Temple's bound for H₇⁶⁺ as a piece of the triangular lattice

Nuclei 1–7, each of charge 1, are fixed in the xy plane at (0,3), (1,2), (3,0), (3,2), (4,1), (4,3) and (6,3), with x in units of 1.5 and y in units of 1.5√3. An electron in ℝ³, at distances r₁, …, r₇ from them, has H = −½Δ − 1/r₁ − … − 1/r₇ in atomic units. We enclose its ground energy E from a trial function's mean ⟨H⟩ and variance σ².

Bounds are rounded outwards (lower ones down, upper ones up), and gaps come from the printed numbers. Each basis's ⟨H⟩ and Eckart's numerator are rounded up, and ρ and Eckart's denominator down.

The point group C₃h makes the sites within {1,3,7} and {2,5,6} equivalent. The distances, which the sums use unrounded, are
site | to 1 | to 2 | to 3 | to 4 | to 5 | to 6 | to 7 | others' charge/distance, summed | ⟨H⟩ in its 1s orbital
1 | 0 | 3 | 9 | 5.20 | 7.94 | 6 | 9 | 1.04 | −1.54
2 | 3 | 0 | 6 | 3 | 5.20 | 5.20 | 7.94 | 1.34 | −1.84
4 | 5.20 | 3 | 5.20 | 0 | 3 | 3 | 5.20 | 1.58 | −2.07

The ground state has no node, so the group leaves it unchanged, and all trial functions below are invariant too. If ρ is at most the next level of that symmetry, then ⟨(H−E)(H−ρ)⟩ ≥ 0, so E ≥ ⟨H⟩ − σ²/(ρ − ⟨H⟩) once ⟨H⟩ < ρ. Birman–Schwinger with N Sturmian shells on each of the 7 sites and a bounded tail certifies these floors under the first three such levels:
N | lowest | second | third | time
2 | −4.51 | −4.51 | −4.50 | 20 ms
4 | −2.56 | −2.48 | −2.44 | 20 ms
6 | −2.20 | −1.95 | −1.84 | 40 ms
8 | −2.14 | −1.81 | −1.62 | 70 ms
12 | −2.12 | −1.75 | −1.51 | 0.9 s
14 | −2.110 | −1.742 | −1.493 | 2.5 s
So take ρ = −1.75.

As a first trial function u, add up
3e^(−0.5rᵢ²) + 2e^(−3rᵢ²) for i = 2,5,6;
2e^(−0.1r₄²) + 10e^(−0.5r₄²) + 7e^(−3r₄²).
With T = −½Δ and V = T − H, normalized u has ⟨T⟩ = 0.494, ⟨V⟩ = 2.582, ‖Tu‖² = 0.947, 2⟨Tu,Vu⟩ = 3.945 and ⟨V²⟩ = 7.628. So ⟨H⟩ is in [−2.088, −2.087] and σ² = ‖Hu‖² − ⟨H⟩² ≈ 0.947 − 3.945 + 7.628 − 4.359, from unrounded integrals, is at most 0.271, which gives E ≥ −2.088 − 0.271/0.337 ≥ −2.90.

Now give each site Gaussians with exponents 0.025×2.5ʲ, j = 0–31 for s, 1–10 for p, 1–6 for d and 2–4 for f, and keep their combinations of that symmetry; the interval integrals take 8.8 s. Temple uses the Ritz vector, and Lehmann's bound is Temple's maximized over the basis, which grows in j or in angular momentum, whichever gives the smaller σ². The split is the percentage of σ² within 0.12 of a site, from 0.12 to 1.2, and beyond 1.2 (uncertified).
basis | size | ⟨H⟩ | σ² ≤ | split | Temple | Lehmann | its gap/(−E)
s, j≤3 | 12 | −2.054 | 0.296 | 39/53/8 | −3.03 | −2.85 | 38%
s, j≤6 | 21 | −2.098 | 0.201 | 84/13/3 | −2.68 | −2.54 | 21%
s, j≤10 | 33 | −2.099 | 0.0470 | 82/8/10 | −2.24 | −2.23 | 6.2%
s, j≤15 | 48 | −2.0999 | 0.0124 | 32/29/39 | −2.136 | −2.133 | 1.6%
sp, j≤15 | 88 | −2.1038 | 0.00627 | 63/11/26 | −2.122 | −2.121 | 0.82%
sp, j≤20 | 103 | −2.10384 | 0.00290 | 19/24/57 | −2.1121 | −2.1108 | 0.33%
spd, j≤20 | 145 | −2.10475 | 0.000555 | 72/10/18 | −2.1064 | −2.1063 | 0.074%
spd, j≤25 | 160 | −2.104754 | 0.000196 | 22/27/51 | −2.10531 | −2.10525 | 0.024%
spdf, j≤25 | 190 | −2.104779 | 6.20×10⁻⁵ | 67/12/21 | −2.10496 | −2.10494 | 0.0076%
spdf, j≤31 | 208 | −2.1047797 | 2.40×10⁻⁵ | 14/30/56 | −2.104848 | −2.104834 | 0.0026%
In the last row Temple's bound is 2.40×10⁻⁵/0.355 ≈ 6.8×10⁻⁵ under ⟨H⟩, and beats the Sturmian floor −2.110.

Raising the top exponent from 6.1 to 238 divides σ² by 4.3 and lifts Temple's bound by 0.44, while the unrounded ⟨H⟩ moves by 0.001. A missing cusp costs variance in proportion to (charge × ψ)² at the site. The best ψ has |ψ| = 0.017 at {1,3,7}, |ψ| = 0.15 at {2,5,6} and |ψ| = 0.52 at {4}, which, counting every site, predicts shares of <1%, 20% and 80%; within 0.12 of the sites, the row s, j≤6 has <1%, 19% and 81%.

Leaving out some of the 208 functions moves the two unrounded bounds as follows:
left out | ⟨H⟩ rises by | Lehmann falls by
j>10 | 5.9×10⁻⁶ | 0.094
exponents up to 0.0625 | 2.9×10⁻⁶ | 1.3×10⁻⁵
p | 0.00029 | 0.0035
d | 0.00049 | 0.0035
f | 2.6×10⁻⁵ | 0.00031
those on {1,3,7} | 0.00022 | 0.00030
those on {2,5,6} | 0.014 | 0.011
those on {4} | 0.067 | 0.040

The second level's floor from N = 4, −2.48, is under E itself and can't serve as ρ. With ρ = −1.95 from N = 6, Temple's last gap would be 0.00016 in place of 6.8×10⁻⁵. Ignoring symmetry, ρ couldn't exceed the first excited level, about −1.850 (uncertified), which would widen the gap at least 1.3-fold. Lehmann's method with two levels under ρ = −1.5 gives E ≥ −2.104812. Its floor for the second level of this symmetry, with the second Ritz value, puts that level in [−1.730543, −1.730464], which is [0.37423, 0.37435] above E. By Eckart's inequality, at most (⟨H⟩ − E)/(ρ − E) ≤ 3.3×10⁻⁵/0.354 ≤ 9.4×10⁻⁵ of the last Ritz vector's squared norm lies outside the true state. Altogether −2.104812 ≤ E ≤ −2.1047797.